Density-matrix bounds for ethynylphosphaethyne (HCCCP) as the C1–P bond stretches, (8e, 8o)

The model geometry is linear, with these bond lengths in Å: C1–P 1.56; C1–C2 1.37; C2–C3 1.22; C3–H 1.07. From there C1–P is set to r = 1.3, 1.56, 1.9, 2.3, 2.7, 3.1 and 3.9 Å, the pieces moving rigidly. At each point H is the Coulomb Hamiltonian of 8 electrons in the 8 natural orbitals of a ¹A₁ CASSCF/def2-SVP solution, with 13 inner orbitals (9 a₁, 2 b₁, 2 b₂) kept full. This finite model is defined by its integrals in double precision, and its lower bounds say nothing about the continuum.

Orbitals at 1.56 Å (C2v labels; main atomic weights):
1 (a₁): σ(C1–C2); C2 2p 36%, C1 2p 29%, C1 2s 19%
2 (a₁): σ(C1–P); P 3p 45%, C1 2s 29%
3 (b₁), 4 (b₂): π(C1–P); C1 2p 49%, P 3p 48%
5 (b₁), 6 (b₂): π*(C1–P); P 3p 49%, C1 2p 46%
7 (a₁): σ*(C1–P); P 3p 40%, C1 2s 38%
8 (a₁): σ*(C1–C2); C1 2p 35%, C2 2s 30%, C2 2p 17%

E(r) is H's lowest singlet eigenvalue, in millihartree (mEh) from −454.606 hartree. The correlation energy will mean its depth below the restricted Hartree–Fock solution of H that is reached from Φ, the closed-shell determinant of these orbitals with most weight in that state. How do the lower bounds hold up along this path, and do MP2 or coupled cluster fall below them?

Energy bounds are rounded outwards (lower ones down, upper ones up), and MP2, CCSD and CCSD(T) energies towards E. The bounds' gaps, and the percentages that follow, come from the printed numbers.

⟨H⟩ is linear in the one- and two-electron density matrices (the moments), so its minimum under conditions that every state obeys is a lower bound, here certified in interval arithmetic. The minimizing moments are called the optimum. With annihilators a, occupations n = a†a and their total N, ⟨B†B⟩ ≥ 0 for any linear combination B of monomials aa (D), a†a† (Q) or a†a (G). For aaa (T1) or a†aa (T2), the three-electron terms cancel in ⟨B†B + BB†⟩ ≥ 0. The moments are spin-invariant, and obey the sum rules ⟨X(N − 8)⟩ = ⟨XS_z⟩ = 0 for X = 1 or a†a.

Full CI gives the trial state Ψ (¹A₁), which is numerically exact, so the gaps below are the lower bounds' own slack.
r | natural occupations | weight of Φ | correlation energy | E ≤
1.3 Å | 1.99 1.98 1.96 1.96 0.04 0.04 0.02 0.01 | 0.95 | 95.2 | 0.303
1.56 Å | 1.99 1.98 1.93 1.93 0.07 0.07 0.02 0.01 | 0.91 | 119 | −119.353
1.9 Å | 1.99 1.95 1.84 1.84 0.16 0.16 0.05 0.01 | 0.82 | 162 | −58.09
2.3 Å | 1.99 1.88 1.61 1.61 0.39 0.39 0.12 0.01 | 0.60 | 199 | 40.29
2.7 Å | 1.99 1.68 1.31 1.31 0.69 0.69 0.32 0.01 | 0.33 | 224 | 98.01
3.1 Å | 1.99 1.41 1.12 1.12 0.88 0.88 0.59 0.01 | 0.16 | 253 | 120.195
3.9 Å | 1.99 1.12 1.02 1.02 0.98 0.98 0.88 0.01 | 0.08 | 285 | 128.853

Lower bounds, with each gap as a share of the correlation energy:
r | DQ | DQG | DQG+T1 | DQG+T1+T2
1.3 Å | −537 (564%) | −9.38 (10%) | −2.80 (3.3%) | −0.092 (0.41%)
1.56 Å | −749 (529%) | −132.59 (11%) | −124.23 (4.1%) | −120.214 (0.72%)
1.9 Å | −909 (525%) | −77.01 (12%) | −66.64 (5.3%) | −60.27 (1.3%)
2.3 Å | −1079 (562%) | 16.8 (12%) | 29.05 (5.6%) | 36.52 (1.9%)
2.7 Å | −1251 (602%) | 73.9 (11%) | 89.17 (3.9%) | 95.63 (1.1%)
3.1 Å | −1397 (600%) | 104.82 (6.1%) | 117.08 (1.2%) | 119.594 (0.24%)
3.9 Å | −1592 (604%) | 123.53 (1.9%) | 128.262 (0.21%) | 128.793 (0.021%)
mean seconds | 0.07 | 0.1 | 0.3 | 1.8

Next is the DQG optimum, uncertified. An eigenvalue is the least value of a condition's mean square over B with coefficients of norm 1 (– if above −10⁻⁵).
r | DQG gap | largest difference from Ψ's occupations | T1 eigenvalue | T2 eigenvalue | gap closed by T1
1.3 Å | 9.683 | 0.0050 | −0.0057 | −0.0074 | 68%
1.56 Å | 13.237 | 0.0096 | −0.0076 | −0.0099 | 63%
1.9 Å | 18.92 | 0.014 | −0.011 | −0.016 | 55%
2.3 Å | 23.49 | 0.012 | −0.019 | −0.026 | 52%
2.7 Å | 24.11 | 0.071 | −0.069 | −0.074 | 63%
3.1 Å | 15.375 | 0.11 | −0.080 | −0.12 | 80%
3.9 Å | 5.323 | 0.081 | −0.076 | −0.16 | 89%

At 1.56 Å, Ψ has the leading weights |22220000⟩ 0.913, |22111100⟩ 0.020, |22022000⟩ 0.018 (digits are occupations of that point's natural orbitals, in order). The DQG optimum violates T1, for example on orbitals 1 [σ(C1–C2)], 2 [σ(C1–P)], 7 [σ*(C1–P)] and 8 [σ*(C1–C2)]. Take B₁ = a₈↑a₇↑a₂↑ and B₂ = a₈↑a₇↑a₁↑ (braces are anticommutators).
rounded mean of | Ψ | DQG
{B₁†, B₁} = n₂↑n₇↑n₈↑ + (1−n₂↑)(1−n₇↑)(1−n₈↑) = 1 − n₂↑ − n₇↑ − n₈↑ + n₂↑n₇↑ + n₂↑n₈↑ + n₇↑n₈↑ | 0.0020 | 0.0014
{B₂†, B₂} = n₁↑n₇↑n₈↑ + (1−n₁↑)(1−n₇↑)(1−n₈↑) | 0.0010 | 0.0010
{B₁†, B₂} = [n₇↑n₈↑ − (1−n₇↑)(1−n₈↑)]a†₂↑a₁↑ = −(1 − n₇↑ − n₈↑)a†₂↑a₁↑ | −0.0011 | −0.0028
In the last column the cross term's size exceeds the Cauchy–Schwarz limit √(0.0014×0.0010) = 0.0012. For B = B₁ + B₂, ⟨B†B + BB†⟩ = 0.0014 + 0.0010 − 2×0.0028 = −0.0032, against 0.0008 in Ψ. Alone, this 2×2 block gives E ≥ −132.24, closing 2.6% of the gap.

That optimum also violates T2, for example on orbitals 4 [π(C1–P)] and 5, 6 [π*(C1–P)]. Take B₁ = a†₅↓a₆↑a₄↓ and B₂ = a†₅↑a₆↑a₄↑.
rounded mean of | Ψ | DQG
{B₁†, B₁} = n₄↓(1−n₅↓)n₆↑ + (1−n₄↓)n₅↓(1−n₆↑) = n₅↓ − n₄↓n₅↓ + n₄↓n₆↑ − n₅↓n₆↑ | 0.0093 | 0.0052
{B₂†, B₂} = n₄↑(1−n₅↑)n₆↑ + (1−n₄↑)n₅↑(1−n₆↑) | 0.0047 | 0.0043
{B₁†, B₂} = −[n₆↑ + (1−n₆↑)]a†₄↓a†₅↑a₅↓a₄↑ = −a†₄↓a†₅↑a₅↓a₄↑ | −0.0034 | −0.0059
In the last column the cross term's size exceeds the Cauchy–Schwarz limit √(0.0052×0.0043) = 0.0047. For B = B₁ + B₂, ⟨B†B + BB†⟩ = 0.0052 + 0.0043 − 2×0.0059 = −0.0023, against 0.0072 in Ψ. Alone, this 2×2 block gains next to nothing.

At 2.7 Å, where the DQG gap is largest in mEh, Ψ has the leading weights |22220000⟩ 0.328, |22111100⟩ 0.140, |22022000⟩ 0.119. The DQG optimum violates T1, for example on orbitals 2 [σ(C1–P)], 3, 4 [π(C1–P)], 5, 6 [π*(C1–P)] and 7 [σ*(C1–P)]. Take B₁ = a₇↓a₆↑a₅↑, B₂ = a₆↓a₃↑a₂↑ and B₃ = a₇↓a₄↑a₃↑, with {B₁†, B₂} = 0.
rounded mean of | Ψ | DQG
{B₁†, B₁} = n₅↑n₆↑n₇↓ + (1−n₅↑)(1−n₆↑)(1−n₇↓) = 1 − n₅↑ − n₆↑ − n₇↓ + n₅↑n₆↑ + n₅↑n₇↓ + n₆↑n₇↓ | 0.427 | 0.437
{B₂†, B₂} = n₂↑n₃↑n₆↓ + (1−n₂↑)(1−n₃↑)(1−n₆↓) | 0.224 | 0.247
{B₃†, B₃} = n₃↑n₄↑n₇↓ + (1−n₃↑)(1−n₄↑)(1−n₇↓) | 0.132 | 0.026
{B₁†, B₃} = [n₇↓ + (1−n₇↓)]a†₅↑a†₆↑a₄↑a₃↑ = a†₅↑a†₆↑a₄↑a₃↑ | −0.089 | −0.108
{B₂†, B₃} = −[n₃↑ + (1−n₃↑)]a†₂↑a†₆↓a₇↓a₄↑ = −a†₂↑a†₆↓a₇↓a₄↑ | 0.124 | 0.089
For B = B₁ − B₂ + 3B₃, the last column gives ⟨B†B + BB†⟩ = 0.437 + 0.247 + 9×0.026 − 6×0.108 − 6×0.089 = −0.264, against 0.561 in Ψ. Alone, this 3×3 block gives E ≥ 74.1, closing 0.8% of the gap.

That optimum also violates T2, for example on orbitals 2 [σ(C1–P)], 3, 4 [π(C1–P)] and 5, 6 [π*(C1–P)]. Take B₁ = a†₂↓a₆↑a₅↑ and B₂ = a†₂↓a₄↑a₃↑.
rounded mean of | Ψ | DQG
{B₁†, B₁} = (1−n₂↓)n₅↑n₆↑ + n₂↓(1−n₅↑)(1−n₆↑) = n₂↓ − n₂↓n₅↑ − n₂↓n₆↑ + n₅↑n₆↑ | 0.381 | 0.427
{B₂†, B₂} = (1−n₂↓)n₃↑n₄↑ + n₂↓(1−n₃↑)(1−n₄↑) | 0.086 | 0.010
{B₁†, B₂} = [(1−n₂↓) + n₂↓]a†₅↑a†₆↑a₄↑a₃↑ = a†₅↑a†₆↑a₄↑a₃↑ | −0.089 | −0.108
In the last column the cross term's size exceeds the Cauchy–Schwarz limit √(0.427×0.010) = 0.065. For B = B₁ + 3B₂, ⟨B†B + BB†⟩ = 0.427 + 9×0.010 − 6×0.108 = −0.131, against 0.621 in Ψ. Alone, this 2×2 block gains next to nothing.

At 3.9 Å, Ψ has the leading weights |22111100⟩ 0.099, |21121010⟩ 0.083, |21210110⟩ 0.083. The DQG optimum violates T2, for example on orbitals 2 [σ(C1–P)], 3 [π(C1–P)], 5 [π*(C1–P)] and 7 [σ*(C1–P)]. Take B₁ = a†₇↓a₅↑a₂↓ and B₂ = a†₇↓a₇↑a₃↓.
rounded mean of | Ψ | DQG
{B₁†, B₁} = n₂↓n₅↑(1−n₇↓) + (1−n₂↓)(1−n₅↑)n₇↓ = n₇↓ + n₂↓n₅↑ − n₂↓n₇↓ − n₅↑n₇↓ | 0.388 | 0.472
{B₂†, B₂} = n₃↓n₇↑(1−n₇↓) + (1−n₃↓)(1−n₇↑)n₇↓ | 0.217 | 0.048
{B₁†, B₂} = [(1−n₇↓) + n₇↓]a†₂↓a†₅↑a₇↑a₃↓ = a†₂↓a†₅↑a₇↑a₃↓ | 0.219 | 0.203
In the last column the cross term's size exceeds the Cauchy–Schwarz limit √(0.472×0.048) = 0.151. For B = B₁ − 2B₂, ⟨B†B + BB†⟩ = 0.472 + 4×0.048 − 4×0.203 = −0.148, against 0.380 in Ψ. Alone, this 2×2 block, the better of two tried, gives E ≥ 123.58, closing 0.9% of the gap.

MP2, CCSD (iterated from the CISD amplitudes) and CCSD(T) are floating-point values for the same H, on the restricted Hartree–Fock solution that Φ relaxes to. A value below a lower bound is marked with the first rung that shows it. Unmarked values lie above E.
r | HOMO–LUMO gap (hartree) | MP2 | CCSD | CCSD(T)
1.3 Å | 0.78 | 7.8 | 1.11 | 0.91
1.56 Å | 0.58 | −112.9 | −117.49 | −117.89
1.9 Å | 0.41 | −58.05 | −53.1 | −54.3
2.3 Å | 0.30 | 147.0 | 50.8 | −7.6 < DQG
2.7 Å | 0.22 | 227.1 | 130.5 | −32.5 < DQG
3.1 Å | 0.18 | 269.1 | 175.7 | 154.9
3.9 Å | 0.13 | 280.4 | 198.4 | 196.4
CCSD(T) is below this H's exact energy at 2.3 Å and 2.7 Å, at 2.7 Å by at least 95.63 − (−32.5) = 128.13 mEh (57% of the correlation energy).

One point's lower bound and another's upper bound enclose E(3.9 Å) − E(1.56 Å), which the trial energies put at 248.206.
conditions | at least | at most | width over that
DQG | 123.53 − (−119.353) = 242.883 | 128.853 − (−132.59) = 261.443 | 7.5%
DQG+T1 | 128.262 − (−119.353) = 247.615 | 128.853 − (−124.23) = 253.083 | 2.2%
DQG+T1+T2 | 128.793 − (−119.353) = 248.146 | 128.853 − (−120.214) = 249.067 | 0.37%
DQG proves that 1.56 Å is the lowest of these points in this orbital space, whereas DQ cannot rule out 1.3 Å, 1.9 Å, 2.3 Å, 2.7 Å, 3.1 Å or 3.9 Å.